Nucleation of superconductivity at a surface in a stepped magnetic field

The linearized Ginzburg–Landau operator H = −∂²/∂x² + (−i∂/∂y − A(x))² + V(x) acts in the continuum half-plane, with ∂ψ/∂x = ½ψ at x = 0. The field B = A′ is 0 for 0 < x < 1 and 1 for x > 1, and A(0) = 0. V is 0.5 for 0 < x < 1, and otherwise 0. Enclose E, the bottom of the spectrum.

Bounds are rounded outwards (lower ones down, upper ones up), and the least values of G and the parabolas' minima are rounded down. Gaps come from the printed numbers.

Here A = 0 and x − 1 in turn. For ψ = e^(iky)f(x), the potential for f is (A − k)² + V, with lowest level E(k).

From above, take f = 21 + 8x − 4x² on 0 < x < 3.5, and 0 elsewhere.
x | ∫f² | ∫f′² | ∫Af² | ∫A²f²
0 to 1 | 8423/15 | 64/3 | 0 | 0
1 to 3.5 | 2500/3 | 1000/3 | 15625/24 | 15625/21
The best k is ⟨A⟩ ≈ 0.4667, with energy 0.2543 + 0.5334 − 0.2178 + 0.3594 (the last from V and the boundary), so E ≤ 0.930.

At k = 0.5, for any continuous F, expanding ∫(f′ + Ff)² ≥ 0 bounds E(k) by the least of G = F′ − F² + (A − 0.5)² + V.
x | F | G | least
0 to 0.25 | −0.5 + 0.32x | 0.82 + 0.32x − 0.1024x² | 0.820
0.25 to 0.5 | −0.48 + 0.24x | 0.7596 + 0.2304x − 0.0576x² | 0.813
0.5 to 0.75 | −0.46 + 0.2x | 0.7384 + 0.184x − 0.04x² | 0.820
0.75 to 1 | −0.43 + 0.16x | 0.7251 + 0.1376x − 0.0256x² | 0.813
1 to 1.25 | −1.03 + 0.76x | 1.9491 − 1.4344x + 0.4224x² | 0.816
1.25 to 1.5 | −1.13 + 0.84x | 1.8131 − 1.1016x + 0.2944x² | 0.823
1.5 to 1.75 | −1.19 + 0.88x | 1.7139 − 0.9056x + 0.2256x² | 0.820
1.75 to 2 | −1.26 + 0.92x | 1.5824 − 0.6816x + 0.1536x² | 0.833
2 to 2.25 | −1.26 + 0.92x | 1.5824 − 0.6816x + 0.1536x² | 0.826
2.25 to 2.5 | −1.26 + 0.92x | 1.5824 − 0.6816x + 0.1536x² | 0.826
above 2.5 | −1.21 + 0.9x | 1.6859 − 0.822x + 0.19x² | 0.818
The boundary term has the right sign, as F(0) = −0.5 ≥ −0.5, so E(0.5) ≥ 0.813, against an uncertified estimate of 0.848.

Outside −2.5 ≤ k ≤ 2.5, |A − k| ≥ 2.5 for 0 ≤ x ≤ 1. Any zero of A − k then has 2.5 magnetic lengths of uniform field on each side. Cut out with Neumann ends, that oscillator starts above 0.98|B|, and the potential is higher everywhere else, so E(k) ≥ 0.98. In between, E(k) − k² is a minimum of functions linear in k, so it's concave and lies above its chords. Fine step potentials bound E(k) at each node:
k | E(k) ≥ | parabola below E back to the last node (rounded) | its minimum
−2.5 | 7.861 | – | –
0.2 | 0.881 | k² − 0.2852k + 0.8980 | 0.877 at 0.14
0.4 | 0.848 | k² − 0.7650k + 0.9940 | 0.847 at 0.38
0.49 | 0.847 | k² − 0.9011k + 1.0484 | 0.845 at 0.451
0.6 | 0.854 | k² − 1.0264k + 1.1098 | 0.846 at 0.51
0.7 | 0.867 | k² − 1.1700k + 1.1960 | 0.854 at 0.6
1 | 0.920 | k² − 1.5233k + 1.4433 | 0.863 at 0.76
1.3 | 0.965 | k² − 2.1500k + 2.0700 | 0.914 at 1.08
1.7 | 0.992 | k² − 2.9325k + 3.0873 | 0.937 at 1.47
2.1 | 0.998 | k² − 3.7850k + 4.5365 | 0.954 at 1.89
2.5 | 0.999 | k² − 4.5975k + 6.2428 | 0.958 at 2.30
The weakest stretch, 0.4 to 0.49, gives E ≥ 0.845.

Finite elements at k = 0.461 give E ≤ 0.847008. Adding nodes where the bound is weakest, with each E(k) bounded to five places:
nodes | weakest k | lower | gap/max abs(B) | seconds
2 | 0.69 | −2.3 | 3.1 | 0.4
4 | 1.72 | 0.39 | 0.46 | 0.7
7 | 1.30 | 0.831 | 0.016 | 1
11 | 0.45 | 0.8458 | 0.0012 | 2
15 | 0.44 | 0.846939 | 6.9e-5 | 2
With 15 nodes, the parabolas stay above the unrounded upper bound outside [0.4, 0.49], so any minimizing k lies there.

At k = 0.461, ⟨x⟩ ≈ 1.30, ⟨(A − k)²⟩ ≈ 0.281 and E″ ≈ 0.86, and the regions hold 0.3595 and 0.6405 of the state (uncertified). The band dips at least 0.152 below the bulk Landau level 1.